Weighted cluster bounds for the Hubbard model on the chain of face-sharing octahedra at n = 1/3

Spin-½ electrons move on an infinite one-dimensional lattice with sites A, B and C in each cell. Each cell's bonds, with the far end's cell offset in brackets, are of two types:
  α (in triangles): A–B, A–C, B–C, with t = 1
  β (between triangles): A–B(1), A–C(1), B–A(1), B–C(1), C–A(1), C–B(1), with t = 0.5
Each site has six bonds.

  H = −Σ_bonds t T_ij + Σ_sites U d_i,

with T_ij = Σ_σ (c†_iσ c_jσ + h.c.), n_i = n_i↑ + n_i↓ and d_i = n_i↑ n_i↓. Here U = 1. There are n = 1/3 electrons per site, or 1 per cell, and e is the ground-state energy per site. How well do clusters of 2 to 8 sites, and stars, bound e from below?

Bounds are rounded outwards (lower ones down, upper ones up), and levels are rounded down unless marked “about”; a tiny safety margin can shift even round values. Unless stated otherwise, gaps and percentages come from the printed numbers.

Single bonds. Sharing each site's terms equally among its bonds writes H − μ Σ n_i, with μ = −3, as a sum of two-site operators h.
  α, 3 per cell: h = −T_12 + (1/6)(d_1 + d_2) + 0.5(n_1 + n_2). Its covalent and even ionic singlets form [[1, −2], [−2, 7/6]]. With N = 0 to 4 electrons the lowest levels are 0, −0.5, 13/12 − (1/12)√577 ≥ −0.9185, 2/3 and 7/3.
  β, 6 per cell: h = −0.5 T_12 + (1/6)(d_1 + d_2) + 0.5(n_1 + n_2). Its covalent and even ionic singlets form [[1, −1], [−1, 7/6]]. The levels are 0, 0, 13/12 − (1/12)√145 ≥ 0.0798, 7/6 and 7/3.
A cell has ⟨Σ n_i⟩ = 1, so e ≥ [3 × (−0.9185) + 6 × (0) − 3]/3 = −1.9185.

Stars. Give each site its own terms, with μ = −1.5, and half of each of its bonds. Its neighbours then enter through a single orbital 2, with hopping ½√(Σt²).
  Σt² = 2 × 1² + 4 × 0.5², so h = −√0.75 T_12 + d_1 + 1.5 n_1, with lowest levels 0, 0.75 − 0.25√21 ≥ −0.3957, −0.7680, 2.75 − 0.25√37 ≥ 1.2293 and 4 for N = 0 to 4.
So e ≥ [3 × (−0.7680) − 1.5]/3 = −1.2680.

Upper bounds come from trial states. Uncorrelated sites, filled at random so as to minimize just the on-site terms, have energy 0. A Hartree–Fock state with no appreciable local spins and about equal densities on all sites gives e ≤ −1.0633. Matrix-product states of bond dimension 16, 40 and 100 give e ≤ −1.0589, −1.0645 and −1.0656. A gap is the distance from a lower bound to −1.0656, relative to the energy 1.0656 gained over the uncorrelated sites.

Anderson's clusters. Averaging a ground state over the lattice's symmetries keeps its energy and gives equivalent terms equal means. All sites are equivalent. So if a cluster operator h has the same total coefficient, for each type of term, as one cell of H − μ Σ n_i, then 3e − μ = ⟨h⟩, which is at least the lowest level λ of h over all sectors of particle number and Sᶻ. Each bound has its own best μ, and a cluster's means refer to a mixture of the lowest states of h with the right density. The table gives the lower bound on e when each total is shared equally, and when the shares are optimized. Sites are named by position, so B1 is site B of cell 1.
row | sites | shape | bonds | largest sector | equal weights | optimized | gap | seconds
(a) | A0 B0 C1 | triangle | 1α 2β | 9 | −1.3661 | −1.3334 | 25% | <0.1
(b) | A0 B0 C0 A1 | two triangles | 3α 2β | 36 | −1.3558 | −1.3140 | 23% | <0.1
(c) | A0 B0 C0 A1 B1 | four triangles | 4α 4β | 100 | −1.3229 | −1.3088 | 23% | 0.1
(d) | A0 A1 B1 C1 A2 | three triangles | 3α 4β | 100 | −1.4260 | −1.3088 | 23% | 0.1
(e) | A0 B0 C0 A1 B1 C1 | eight triangles | 6α 6β | 400 | −1.3079 | −1.3079 | 23% | 0.1
(f) | A0 B0 C0 A1 B1 C1 A2 | nine triangles | 6α 8β | 1225 | −1.2295 | −1.2022 | 13% | 1
(g) | A0 B0 A1 B1 C1 A2 B2 | seven triangles | 5α 8β | 1225 | −1.2593 | −1.2189 | 14% | 1
(h) | A0 B0 C0 A1 B1 C1 A2 B2 | eleven triangles | 7α 10β | 4900 | −1.1656 | −1.1529 | 8.2% | 9
With equal weights (d) loses to some smaller cluster.

Number the sites as listed, from 1. Row (a) has bonds α 12, β 13 23. Its optimized weights, at μ = −3.76, round to
  h = −3 T_12 − 3(T_13 + T_23)/2 + 2(d_1 + d_2)/2 + d_3 + 8.52(n_1 + n_2)/2 + 2.76 n_3.
With 0, 1, 2, … electrons the lowest levels are about 0.00, −0.240, −0.17, 4.42, 9.52, 17.30, 25.56. The proved minimum gives e ≥ [−0.2401 − 3.76]/3 ≥ −1.3334.

Row (c) has bonds α 12 13 23 45, β 15 24 34 35. Its optimized weights, at μ = −3.82, round to
  h = −0.58 T_12 − 1.83(T_13 + T_23)/2 − 0.59 T_45 − 1.17(T_15 + T_24)/2 − 1.83(T_34 + T_35)/2 + 1.01(d_1 + d_2)/2 + 0.97 d_3 + 1.02(d_4 + d_5)/2 + 3.97(n_1 + n_2)/2 + 3.51 n_3 + 3.98(n_4 + n_5)/2.
The levels are about 0.00, −0.108, −0.105, 1.98, 4.05, 6.40, 8.74, 12.27, 15.91, 20.60, 25.92. The proved minimum gives e ≥ [−0.1081 − 3.82]/3 ≥ −1.3094. A separate certificate, not shown, has less rounded coefficients, and its own minimum over all particle numbers gives −1.3088.

Row (d) has bonds α 23 24 34, β 13 14 35 45. Its optimized weights, at μ = −3.81, round to
  h = −1.78(T_23 + T_24)/2 − 1.22 T_34 − 3(T_13 + T_14 + T_35 + T_45)/4 + 0.7(d_1 + d_5)/2 + 0.4 d_2 + 1.9(d_3 + d_4)/2 + 2.85(n_1 + n_5)/2 + 1.69 n_2 + 6.89(n_3 + n_4)/2.
The levels are about 0.00, −0.114, −0.117, 1.37, 3.02, 4.77, 6.67, 10.79, 15.04, 20.24, 25.86. The proved minimum gives e ≥ [−0.1173 − 3.81]/3 = −1.3091. A separate certificate with less rounded coefficients gives −1.3088.

Row (f) has bonds α 12 13 23 45 46 56, β 15 16 24 26 34 35 57 67. In its certificate, at μ = −1.43, h is the sum over rows of the coefficient times the average of the operators.
operators | equal share | mean at equal shares (uncertified) | optimized coefficient, rounded
T_ij on α bonds, total −3:
  T_12, T_13 | 1/3 | 0.68 | −0.29
  T_23 | 1/6 | 0.70 | −0.19
  T_45, T_46 | 1/3 | 0.69 | −1.47
  T_56 | 1/6 | 0.79 | −1.05
T_ij on β bonds, total −3:
  T_15, T_16 | 1/4 | 0.59 | −0.68
  T_24, T_34 | 1/4 | 0.59 | −0.35
  T_26, T_35 | 1/4 | 0.56 | −1
  T_57, T_67 | 1/4 | 0.44 | −0.97
d_i, total 3:
  d_1 | 1/7 | 0.02 | 0.21
  d_2, d_3 | 2/7 | 0.03 | 0.44
  d_4 | 1/7 | 0.02 | 0.53
  d_5, d_6 | 2/7 | 0.03 | 1.86
  d_7 | 1/7 | 0.004 | −0.04
n_i, total 4.29:
  n_1 | 1/7 | 0.34 | −0.07
  n_2, n_3 | 2/7 | 0.35 | −0.06
  n_4 | 1/7 | 0.32 | 0.67
  n_5, n_6 | 2/7 | 0.40 | 3.49
  n_7 | 1/7 | 0.18 | 0.26
The levels are about 0.00, −1.12, −2.176, −2.179, −2.182, −2.09, −1.94, −1.70, −1.43, −0.87, −0.20, 2.00, 4.37, 7.78, 11.58. The proved minimum gives e ≥ [−2.1824 − 1.43]/3 ≥ −1.2042. A separate certificate with less rounded coefficients gives −1.2022. Equal weights let ⟨n_5⟩ exceed ⟨n_7⟩ by 0.22, and the optimum brings both to about 0.33.

Reweighting (f) gains 0.0273, or 17% of its gap at equal weights. By the unrounded bounds of separate runs, reweighting only T_ij gives 65% of that gain, only n_i gives 60% and only d_i gives 22%. Reweighting all but T_ij gives 66%, all but n_i gives 77% and all but d_i gives 97%.

The gap 0.1366 of (f) splits among the terms of H by the difference of their uncertified means:
term | coefficient per site | mean in the bound | in the best trial state | part of the gap
T_ij on α bonds | −1 | 0.665 | 0.665 | 0.000
T_ij on β bonds | −1 | 0.560 | 0.423 | 0.137
d_i | 1 | 0.0226 | 0.0227 | 0.0001

Result: −1.1529 ≤ e ≤ −1.0656, a gap of 8.2%. The lower bound comes from row (h), by a separate certificate that is not shown.